Cutting planes from counting electrons and coupling spins: 6 electrons in 6 orbitals of the singlet [C]=C=N with its C1–C2 bond stretched to 2.65 Å

The singlet C₂HN (SMILES [C]=C=N, with its heavy atoms numbered from the left), with its C1–C2 bond stretched from 1.27 to 2.65 Å. Bond lengths in Å: C2–N 1.24. We keep 6 electrons in 6 localized RHF/6-31G* orbitals, and freeze the other 14. Filled in the mean field: 1 = sp(C2), 2 = π(C2–N), 3 = p(C1). Empty: 4 = π*′(C2–N), 5 = π*(C2–N), 6 = p′(C1).

H = Σ h_pq E_pq + ½ Σ (pq|rs)(E_pq E_rs − δ_qr E_ps), where E_pq = a_p†a_q + b_p†b_q, and a and b annihilate up and down electrons. Our bounds are for this finite model, defined by these rounded integrals, with h_pq = h_qp, (pq|rs) = (qp|rs) = (rs|pq) and all others zero. Repulsion integrals under 3 were replaced by their mean field. All energies are in millihartree.
h11 = −2375, h22 = −2065, h33 = −1646, h44 = −1889, h55 = −1976, h66 = −1712, h12 = 21, h13 = −1, h14 = 32, h15 = 12, h16 = 58, h23 = 2, h24 = −184, h26 = −2, h34 = 7, h35 = −29, h45 = 1, h46 = 14, h56 = 5
(11|11) = 641, (11|22) = 370, (11|33) = 224, (11|44) = 483, (11|55) = 512, (11|66) = 255, (22|22) = 534, (22|33) = 156, (22|44) = 500, (22|55) = 446, (22|66) = 169, (33|33) = 563, (33|44) = 178, (33|55) = 184, (33|66) = 525, (44|44) = 543, (44|55) = 498, (44|66) = 197, (55|55) = 557, (55|66) = 203, (66|66) = 608
(12|12) = 23, (14|14) = 69, (15|15) = 78, (16|16) = 17, (24|24) = 142, (25|25) = 13, (35|35) = 3, (36|36) = 30, (45|45) = 23
(11|14) = −3, (11|15) = −16, (11|16) = −62, (11|24) = 119, (11|26) = 4, (11|34) = −3, (11|35) = 17, (11|46) = 4, (11|56) = 4, (22|15) = 9, (22|16) = −32, (22|24) = −66, (22|26) = 12, (22|34) = −3, (22|35) = 14, (33|12) = −10, (33|14) = −15, (33|15) = −5, (33|16) = 35, (33|24) = 25, (33|26) = −9, (33|34) = 5, (33|35) = −27, (33|46) = 6, (44|15) = 3, (44|16) = −46, (44|24) = 15, (44|26) = 10, (44|34) = −3, (44|35) = 16, (44|46) = 3, (55|15) = 12, (55|16) = −51, (55|24) = 43, (55|26) = 9, (55|34) = −3, (55|35) = 19, (55|46) = 4, (66|12) = −12, (66|14) = −17, (66|15) = −7, (66|16) = 41, (66|24) = 31, (66|26) = −10, (66|34) = 4, (66|35) = −23, (66|46) = 7, (66|56) = 3
(12|14) = 38, (12|25) = 3, (12|46) = −5, (13|15) = 6, (13|36) = 4, (14|25) = 3, (14|26) = −4, (14|45) = 5, (14|46) = −10, (15|24) = −6, (15|56) = −12, (16|24) = −15, (16|35) = −5, (24|46) = 5, (25|45) = 8

How far can a lower bound on the energy E of the lowest singlet be raised by linear inequalities that can be derived by hand, with no new matrix conditions? The variational 2-RDM (two-electron reduced density matrix) lower bound, or bootstrap, is a semidefinite program. Its unknowns are the one- and two-body moments (expectation values), and it minimizes ⟨H⟩ under conditions that the true state meets. The moments that it finds, the minimizer, need not be those of any state. They can be taken real, and averaged over spin rotations. We start with the sum rules ⟨N⟩ = 6, ⟨E_pq N⟩ = 6⟨E_pq⟩ and ⟨S²⟩ = 0, and with ⟨O†O⟩ ≥ 0 for every O that removes two electrons (the P condition), adds two (Q) or moves one (G). At each step we try several further conditions, and keep the cheapest that gains at least nine tenths as much as the best.

For orbital 1, say, α1 = a1†a1, β1 = b1†b1, α1′ = 1 − α1, n1 = E11, m1 = 2 − n1, S1 is its spin, and z1, s1 and d1 project on zero, single and double occupation. A configuration lists the number of electrons in each orbital. The upper bound comes from a truncated configuration-interaction (CI) trial state, here CI in the configurations 222000, 220002, 202200, 022020, 200202, 022200, 121011, 220101, 020022, 221001, 212100 and 020202, at −7528.944. Its main configurations, with their weights rounded down, are 222000 79.5%, 220002 16.3%, 202200 2.3%, 022020 0.56%, 200202 0.43%, 022200 0.29%. We build several such states with the help of full CI, which is affordable here, and pick one with a small error. Full CI also guides the search, by showing how much is left to gain. Numbers are computed in floating point unless they are called proved. Proved bounds are rounded outwards. Unproved energies and gains can be off by 1 in their last digit, as we round them so that they add up. Working uses the printed numbers, an expectation value given without working uses the unrounded moments, and a 0 may be a small number rounded.

Step 1. P, Q and G give −7540.882, which leaves a gap of 11.938. We show a few of the moments, rounded, in units of 10⁻⁴. We mostly pick ones that differ a lot from the trial state's, or that a test below depends on.
moment | meaning | trial state | minimizer
d5 | π*(C2–N) doubly occupied | 69 | 170
n5 | electrons in π*(C2–N) | 146 | 703
m2n4 | holes in π(C2–N) times electrons in π*′(C2–N) | 1102 | 1453
m2n5 | holes in π(C2–N) times electrons in π*(C2–N) | 0 | 607
S2·S5 | spin correlation of π(C2–N) and π*(C2–N) | 0 | 99
S3·S5 | spin correlation of p(C1) and π*(C2–N) | −6 | −364
E51² | a pair from sp(C2) to π*(C2–N) | −1623 | −2497
Against the trial state, the minimizer changes the terms of H that move no electrons by +18.25. Among the others, it saves most on moving a pair from sp(C2) to π*(C2–N) (−6.81), then an electron from sp(C2) to p′(C1) (−4.97), then two electrons from sp(C2) and π(C2–N) to π*′(C2–N) and p′(C1) (−3.68).
With K = n4 + n5 + n6 electrons excited, ⟨K(K − 1)⟩/⟨K⟩ would be 1 for double excitations alone. It is 1.12 in the trial state and 1.41 in the minimizer, whose excitations come in larger bunches.

To find the numbered tests, we scan thousands of simple inequalities at the minimizer, and pick a few that it breaks, favouring short ones with a large estimated gain. For contrast, we sometimes add one that it meets.

(1) The spin of π*(C2–N) can't pair fully with p(C1) and p′(C1) at once. They have spin j ≤ 1, and its product with a spin ½ is at least −(j + 1)/2. So S5·(S3 + S6) ≥ −s5.
⟨s5 + S3·S5 + S5·S6⟩ = 363 + (−364) + (−174) = −175, which is impossible. The trial state gives 0.8.

(2) X = α4 + β5 − α2′ takes integer values, so X(X − 1) ≥ 0.
⟨½X(X − 1)⟩ = ⟨α2′ − α2′α4 − α2′β5 + α4β5⟩ = 372 − 365 − 185 + 93 = −85, which is impossible. The trial state gives 0.

(3) The spin of π*(C2–N) can couple to π(C2–N) only while that holds one electron, and S2·S5 is −¾ in a singlet and ¼ in a triplet. So S2·S5 ≤ ¼ s2.
⟨¼ s2 − S2·S5⟩ = ¼(117) − 99 ≈ −70, which is impossible. The trial state gives 1.7.

A triangle inequality says that the probabilities of an occupation pattern on three spin orbitals and of its opposite have a nonnegative sum.
A condition's cost is its number of Lagrange multipliers: one for an equation or inequality, and r(r + 1)/2 for each spin block with r rows, which makes 2034 for P, Q and G. Its gain is the rise in the bound when we add it and solve again.
condition | cost | gain
(1) alone | 1 | 1.101
(2) alone | 1 | 1.251
(3) alone | 1 | 0.335
(1), (2) and (3) | 3 | 1.330
(3) for every choice of orbitals | 30 | 1.223
(1) for every choice of orbitals | 60 | 1.593
(2) for every choice of orbitals | 60 | 1.273
all triangle inequalities | 440 | 1.604
We keep (1) for every choice of orbitals, and the gap falls to 10.345.

Step 2.
moment | meaning | trial state | minimizer
n5 | electrons in π*(C2–N) | 146 | 576
z1 | sp(C2) empty | 105 | 235
m2n4 | holes in π(C2–N) times electrons in π*′(C2–N) | 1102 | 1404
n5n6 | electrons in π*(C2–N) times electrons in p′(C1) | 57 | 723
E51² | a pair from sp(C2) to π*(C2–N) | −1623 | −2447
⟨K(K − 1)⟩/⟨K⟩ is 1.40, against 1.12 in the trial state.

(4) X = n4 − m2, the electrons in π(C2–N) and π*′(C2–N) less 2, takes integer values, so X² ≥ X.
⟨X⟩ = ⟨n4 − m2⟩ = 806 − 716 = 90
⟨X²⟩ = ⟨m2 + n4 + 2 z2 + 2 d4 − 2 m2n4⟩ = 716 + 806 + 2(314) + 2(365) − 2(1404) = 72
⟨½X(X − 1)⟩ = ½(72) − ½(90) = −9, which is impossible. The trial state gives 36. Mixing in 9/45 ≈ 20% of the trial state would repair it, so alone it can close at most that much of the gap.

(5) X = α1′ + α3′ + β5 − β1′ − α6 takes integer values, so X(X − 1) ≥ 0.
⟨½X(X − 1)⟩ = ⟨β1′ + α6 − α1′β1′ + α1′α3′ − β1′α3′ + α1′β5 − β1′β5 − α1′α6 + β1′α6 + α3′β5 − α3′α6 − β5α6⟩ = 283 + 1985 − 235 + 162 − 170 + 236 − 225 − 224 + 168 + 105 − 1915 − 201 = −31, which is impossible. The trial state gives 0.

(6) W = S1·S6 − S1·S4 vanishes unless sp(C2) has an unpaired electron. If only orbital 6 has one too, W ≥ −¾, and if only 4 has, W ≥ −¼. If both have, W is 0 in the quartet and ±½√3 in the doublets. So, rounding down, W ≥ −⅞ s1.
⟨⅞ s1 + S1·S6 − S1·S4⟩ = ⅞(96) + (−84) − 20 = −20, which is impossible. The trial state gives 1.6.

condition | cost | gain
(4) alone | 1 | 0.021
(5) alone | 1 | 0.199
(6) alone | 1 | 0.045
(4) for every choice of orbitals | 15 | 0.021
(2) for every choice of orbitals | 60 | 0.227
(6) for every choice of orbitals | 120 | 0.047
all triangle inequalities | 440 | 0.333
We keep all triangle inequalities, and the gap falls to 10.012.

Step 3.
moment | meaning | trial state | minimizer
n5 | electrons in π*(C2–N) | 146 | 521
m1m2 | holes in sp(C2) times holes in π(C2–N) | 0 | 578
m3n6 | holes in p(C1) times electrons in p′(C1) | 6843 | 7391
n5n6 | electrons in π*(C2–N) times electrons in p′(C1) | 57 | 647
E51² | a pair from sp(C2) to π*(C2–N) | −1623 | −2433
⟨K(K − 1)⟩/⟨K⟩ is 1.43, against 1.12 in the trial state.

(7) X = β3′ + α4 + α5 − α2′ − β6 takes integer values, so X(X − 1) ≥ 0.
⟨½X(X − 1)⟩ = ⟨α2′ + β6 − α2′β3′ − α2′α4 − α2′α5 + α2′β6 + β3′α4 + β3′α5 − β3′β6 + α4α5 − α4β6 − α5β6⟩ = 361 + 1962 − 83 − 353 − 107 + 79 + 77 + 114 − 1892 + 119 − 113 − 184 = −20, which is impossible. The trial state gives 0.

(8) An orbital that is empty or doubly occupied acts as a spin ½ (Anderson's pseudospin), which adding a pair flips. W = ¼[(n1 − 1)(n2 − 1) + (E12² + E21²)] is a product of the pseudospins of sp(C2) and π(C2–N). It is ¼ or −¾ if neither is singly occupied, and otherwise 0. So W ≤ ¼(1 − s2).
⟨¼(1 − s2) − W⟩ = ⟨¼ m1 + ½ z2 − ¼ m1m2 − ½ E21²⟩ = ¼(545) + ½(309) − ¼(578) − ½(242) = 25.25, so it holds. The trial state gives 92.

condition | cost | gain
(7) alone | 1 | 0.176
(5) alone | 1 | 0.002
(8) for every choice of orbitals | 30 | 0.000
(2) for every choice of orbitals | 60 | 0.000
The last addition has cut the gain of (2) for every choice of orbitals from 0.227 to 0.000. We keep (7) alone, and the gap falls to 9.836.

In one more step we solve with 3 conditions, but the one that we would keep narrows the gap by under 1%. We stop without it.

Erdahl's T1 condition is ⟨O†O + OO†⟩ ≥ 0 for any sum O of products of three annihilators. The three-body terms cancel. T2 is like T1, but for products of a creator followed by two annihilators. T2′ extends T2 by letting each of its two squares add its own single annihilators, on any of the same orbitals, to O.
These three additions cost 501, and close 18% of the gap. Leaving out each addition in turn would lose 0.193, 0.171 and 0.176. For comparison, P, Q and G would leave 4.289 with all of T1 at a cost of 2695, or 2.720 with all of T2′ at a cost of 30201. On top of all of T2′, our inequalities would add next to nothing.

For the conditions that we kept, the Lagrange multipliers write H as a constant plus terms with nonnegative expectation values (a sum-of-squares certificate, too long to print). Rounding them and the trial state, checking in exact arithmetic and rounding the result outwards proves −7538.780 ≤ E ≤ −7528.943.
Evaluating the certificate in the trial state shows where the remaining gap is, rounded so as to add up: 1.402 in P, 2.500 in Q, 5.440 in G, 0.027 in (1) for every choice of orbitals and 0.467 in all triangle inequalities. The other condition has under 0.001. Full CI gives −7531.381, so 2.437 of the gap is the trial state's own error.